A donor in an oblate valley and a parabolic well

The masses along x, y and z are 1, 1 and 0.5. In effective atomic units H = ½p_x² + ½p_y² + p_z² + 0.01z² − 1/r. Enclose E, the lowest level with L_z = m = 0 and even parity under z → −z, in the 3D continuum.

Bounds are rounded outwards (lower ones down, upper ones up). Gaps and percentages come from the printed numbers.

Without the attraction the spectrum starts at E₀ = 0.1, the zero-point energy of the well.

Lowering every inverse mass to 1 and dropping the harmonic term leaves a Coulomb level with n = 1, so E ≥ −1/(2·1·1²) ≥ −0.5000. From above, the trial function e^(−λr) with nℓ = 1s has ⟨H⟩ = (2/3)λ² − λ + 0.01/λ², and λ = 0.78 gives E ≤ −0.3579.

To prove E ≥ ε, show that H − ε has no negative eigenvalue. For a share t of the kinetic energy, write H − ε = [t(p² + λ²)/2 − 1/r] + W. The bracket is diagonal in the Sturmians, which are Coulomb functions with the common exponent λ and ⟨1/r⟩ = 1. Its entries are tλn − 1, with n = radial nodes + ℓ + 1, so only the first few are negative. W is a sum of squares ‖Xψ‖². Projecting each Xψ on a few Sturmians can only lower it, and leaves a finite matrix (Bazley–Fox).

Take t = 1, λ = 0.93 and ε = −0.3825, so that W = 0.5|p_z − 0.1iz|² + 0.005z² + 0.00005 in this sector, where |X|² means X†X. Drop the last term, which is positive. Let c₁ to c₈ be ψ's coefficients on (nℓ) = 1s, 2s, 3s, 3d, 4s, 4d, 5s, 5d. The bracket is nonnegative on all others, and on these it gives
  −0.07c₁² + 0.86c₂² + 1.79c₃² + 1.79c₄² + 2.72c₅² + 2.72c₆² + 3.65c₇² + 3.65c₈².
Projected on n ≤ 3, the term in |p_z − 0.1iz|² adds
  0.09195(c₁ + 0.9852c₂ − 0.5900c₃ − 2.264c₄ − 0.8318c₅ − 1.313c₆ + 0.1307c₇ + 0.2188c₈)²
  + 0.03274(c₂ + 1.965c₃ + 1.720c₄ − 2.830c₅ − 4.649c₆ + 0.3767c₇ + 0.6303c₈)².
The term in z² adds
  0.006216(c₁ − (3√2/2)c₂ + √3 c₃ + √6 c₄ − (1/2)c₅ − c₆)²
  + 0.01554(c₂ − √6 c₃ − (4√3/5)c₄ + (3√2/2)c₅ + (9√2/5)c₆ − (√10/5)c₇ − (2√7/5)c₈)².
The sum has the diagonal 0.0282, 1.03, 2.06, 2.43, 3.12, 3.69, 3.66, 3.68. Eliminating c₈ down to c₁ gives the pivots 3.68, 3.66, 3.68, 3.01, 2.42, 1.98, 0.991, 0.0037. With no negative pivots, E ≥ −0.3825.

Now every square is projected on n ≤ N + 1 and ℓ ≤ max ℓ + 1. The upper bound is Rayleigh–Ritz's on n ≤ N, with its own λ, and both are checked in interval arithmetic.
N | max ℓ | functions | λ | t | lower | upper | gap/binding | seconds, given λ
1 | 0 | 1 | 0.95 | 0.98 | −0.394 | −0.357 | 0.079 | 0.06
2 | 1 | 2 | 0.9 | 0.99997 | −0.3803 | −0.358 | 0.047 | 0.06
3 | 2 | 4 | 0.9 | 0.99997 | −0.3756 | −0.36978 | 0.012 | 0.09
5 | 4 | 9 | 0.9 | 0.99997 | −0.3725 | −0.37052 | 0.0042 | 0.09
7 | 6 | 16 | 0.9 | 0.99997 | −0.37148 | −0.370606 | 0.0019 | 0.1
10 | 9 | 30 | 0.9 | 0.99997 | −0.37101 | −0.370653 | 7.6e-4 | 0.1
14 | 13 | 56 | 0.9 | 0.99997 | −0.37081 | −0.370658 | 3.2e-4 | 0.1
20 | 17 | 108 | 0.9 | 0.99997 | −0.370715 | −0.3706596 | 1.2e-4 | 0.1
28 | 21 | 198 | 0.9 | 0.99997 | −0.370682 | −0.3706599 | 4.7e-5 | 0.2
40 | 27 | 378 | 0.9 | 0.99997 | −0.3706676 | −0.3706599 | 1.6e-5 | 0.5
55 | 35 | 684 | 0.9 | 0.99997 | −0.3706630 | −0.3706599 | 6.6e-6 | 2
The binding energy obeys 0.4706599 ≤ E₀ − E ≤ 0.4706630, and relative gaps use its lower end. The earlier lower bounds fall short of the best upper one by 27% (heaviest mass) and 2.5% (the worked projection).

At N = 28 and ε = −0.370682, W = 0.000015(p_x² + p_y²) + 0.500015|p_z − 0.1iz|² + 0.00499985z² + 0.01569565. Without the term in p_x² + p_y², the bound is −0.370689; without |p_z − 0.1iz|², the bound is −0.446; without z², the bound is −0.3803.

Keeping only the lowest angular momenta, at N = 28 and the same λ, with t searched afresh:
max ℓ | its weight in ψ at N = 55 (uncertified) | lower | upper
0 | 0.9895 | −0.3725 | −0.358
2 | 0.0103 | −0.370714 | −0.37038
4 | 1.3e-4 | −0.370682 | −0.3706542
6 | 1.8e-6 | −0.370682 | −0.3706597
8 | 3.0e-8 | −0.370682 | −0.3706599

The best Ritz function's moments (uncertified), with the first trial's in brackets, are ⟨1/r⟩ ≈ 0.814 (0.780), ⟨x² + y²⟩ ≈ 2.52 (3.29), ⟨z²⟩ ≈ 1.83 (1.64), ⟨p_x² + p_y²⟩ ≈ 0.512 (0.406) and ⟨p_z²⟩ ≈ 0.169 (0.203).

Other levels, bounded the same way:
sector | level | lower | upper | level − E ≥ | ≤
m = 1, even in z | 1 | −0.05046 | −0.05045 | 0.32019 | 0.32022
m = 2, even in z | 1 | 0.02929 | 0.02930 | 0.39994 | 0.39997

Varying the coefficient of z²:
coefficient of z² | E₀ | binding at least | at most
0.0016 | 0.04 | 0.42729 | 0.42731
0.0064 | 0.08 | 0.45743 | 0.45745
0.01 | 0.1 | 0.47065 | 0.47067
0.0256 | 0.16 | 0.50487 | 0.50493